A particle in a floor plan of 15 rectangles

· · · · A ·
· · · · B ·
· · C D E ·
· · F G H I
J K L M N ·
· · · O · ·

The columns are 3, 2, 2, 4, 4 and 3 wide, and the rows, from the top, 4, 3, 3, 3, 2 and 1 high. Bound the lowest eigenvalue λ of the continuum −∇² in the lettered region, with ψ = 0 on its walls. Where is the coarse lower bound's slack?

Bounds are rounded outwards (lower ones down, upper ones up). Gaps come from the printed bounds.

Enlarging the region lowers λ, so the enclosing 18×16 box gives λ ≥ π²(1/324 + 1/256) ≥ 0.06901. Rounding it into a disc of the same area 131 also lowers it (Faber–Krahn), so λ ≥ 2.4048²π/131 ≥ 0.1386. Along a wall-to-wall chord of length ℓ, the kinetic energy is at least π²/ℓ² per unit probability. Summed over the axis-parallel chords through a point, 1/ℓ² is 1/225 + 1/225 = 2/225 in N; 1/225 + 1/169 = 394/38025 in H; 1/225 + 1/100 = 13/900 in E; 1/225 + 1/81 = 34/2025 in M; 1/169 + 1/81 = 250/13689 in G; 1/225 + 1/64 = 289/14400 in L; and no less in A, B, C, D, F, I, J, K and O. So λ ≥ 2π²/225 ≥ 0.08772.

The inscribed 10×8 rectangle CDEFGHLMN gives λ ≤ 41π²/1600 ≤ 0.2530. A better trial state mixes the normalized ground states of four rectangles, each extended by zero: u₁ on CDEFGHLMN (10×8, level 0.2530), u₂ on ABEHN (4×15, level 0.6608), u₃ on DGMO (4×9, level 0.7387) and u₄ on FGHI (13×3, level 1.156). Where they overlap, (∫uᵢuⱼ, ∫∇uᵢ·∇uⱼ) is (0.294, 0.0420) for u₁u₂; (0.721, 0.160) for u₁u₃; (0.670, 0.143) for u₁u₄; (0.243, 0.0250) for u₂u₄; (0.407, 0.0734) for u₃u₄. These are rounded to the safe side, and ψ = 20u₁ + 2u₂ + u₃ + u₄ has ∫ψ² ≥ 486.946 and ∫|∇ψ|² ≤ 121.4647, so λ ≤ 0.2495.

Hersch's method gives each shared edge its own number p, and adds p∫ψ² over that edge to the energy on one side and −p∫ψ² on the other, which changes nothing in total. Each rectangle then separates into intervals with these Robin coefficients at their ends (∞ at walls), and λ is at least the lowest rectangle's level. The table gives each interval's two coefficients and its ground state, with rounded constants and coordinates measured within the rectangle, and adds up the exact levels, each rounded down.

rectangle | x ends: ground state | y ends: ground state | level ≥
A | (∞, ∞): sin(πx/4) | (−0.64, ∞): sinh(0.632(4−y)) | 0.6168 − 0.3993 = 0.2175
B | (∞, ∞): sin(πx/4) | (−0.63, 0.64): sinh(0.630(3−y) + 2.4) | 0.6168 − 0.3967 = 0.2201
C | (∞, −0.43): sin(0.320x) | (−0.2, ∞): sin(0.351(3−y)) | 0.1021 + 0.1231 = 0.2252
D | (0.43, −0.05): sin(0.219x + 0.47) | (−0.15, ∞): sin(0.405(3−y)) | 0.0478 + 0.1644 = 0.2122
E | (0.05, ∞): sin(0.422(4−x)) | (−0.16, 0.63): sin(0.194(3−y) + 0.30) | 0.1782 + 0.0377 = 0.2159
F | (∞, −0.43): sin(0.320x) | (0.19, 0.2): cos(0.344y − 0.50) | 0.1021 + 0.1182 = 0.2203
G | (0.43, 0.08): cos(0.303x − 0.96) | (0.26, 0.15): cos(0.349y − 0.64) | 0.0921 + 0.1216 = 0.2137
H | (−0.08, 0.94): sin(0.250(4−x) + 0.26) | (0.38, 0.16): cos(0.388y − 0.77) | 0.0626 + 0.1508 = 0.2134
I | (−0.94, ∞): sinh(0.933(3−x)) | (∞, ∞): sin(πy/3) | −0.8707 + 1.0966 = 0.2259
J | (∞, −1.5): sinh(1.50x) | (∞, ∞): sin(πy/2) | −2.2489 + 2.4674 = 0.2185
K | (1.5, −1.5): exp(1.5x) | (∞, ∞): sin(πy/2) | −2.2500 + 2.4674 = 0.2174
L | (1.5, −0.53): sinh(0.438x + 0.30) | (∞, −0.19): sin(0.641y) | −0.1919 + 0.4113 = 0.2194
M | (0.53, 0.18): cos(0.360x − 0.97) | (1.13, −0.26): sin(0.298y + 0.26) | 0.1293 + 0.0885 = 0.2178
N | (−0.18, ∞): sin(0.223(4−x)) | (∞, −0.38): sin(0.414y) | 0.0496 + 0.1715 = 0.2211
O | (∞, ∞): sin(πx/4) | (∞, −1.13): sinh(0.633y) | 0.6168 − 0.4003 = 0.2165

Hence λ ≥ 0.2122, set by D. Subdividing tightens this. Each row below uses the optimal p on its grid for the lower bound, and Rayleigh–Ritz with piecewise biquadratic functions for the upper one. Graded parts grow as 1:3:5:… from both ends.

parts per side | numbers p | functions | lower | upper | gap/upper | time
1 | 18 | 37 | 0.2147 | 0.2280 | 5.8% | 9 ms
2 equal | 96 | 193 | 0.2177 | 0.2261 | 3.7% | 20 ms
4 equal | 432 | 865 | 0.2211 | 0.2252 | 1.8% | 50 ms
8 equal | 1824 | 3649 | 0.2229 | 0.2249 | 0.89% | 0.2 s
8 graded | 1824 | 3649 | 0.22383 | 0.22468 | 0.38% | 0.1 s
16 graded | 7488 | 14977 | 0.22439 | 0.22465 | 0.12% | 0.8 s

The certificate's 0.2122 closes 86% of the gap between Faber–Krahn's 0.1386 and the upper bound 0.22465.

With undivided rectangles, the best p makes all 15 levels equal, and their Lagrange multipliers act as probabilities. On the best trial state the 15 inequalities have a total slack of 0.22465 − 0.2147 ≈ 0.010. The shares, uncertified, are:

rectangle | multiplier | trial probability | slack
G | 35.3% | 37.4% | 1.0%
H | 22.0% | 21.5% | 24.6%
D | 13.8% | 14.4% | 6.1%
E | 11.7% | 10.3% | 28.2%
M | 8.5% | 8.2% | 21.4%
N | 3.2% | 3.1% | 4.8%
F | 2.6% | 2.7% | 0.7%
C | 0.8% | 1.0% | <0.1%
L | 0.6% | 0.6% | 3.0%
B | 0.8% | 0.4% | 4.2%
O | 0.3% | 0.2% | 3.5%
I | 0.4% | 0.2% | 2.2%
the other three together | <0.1% | <0.1% | 0.3%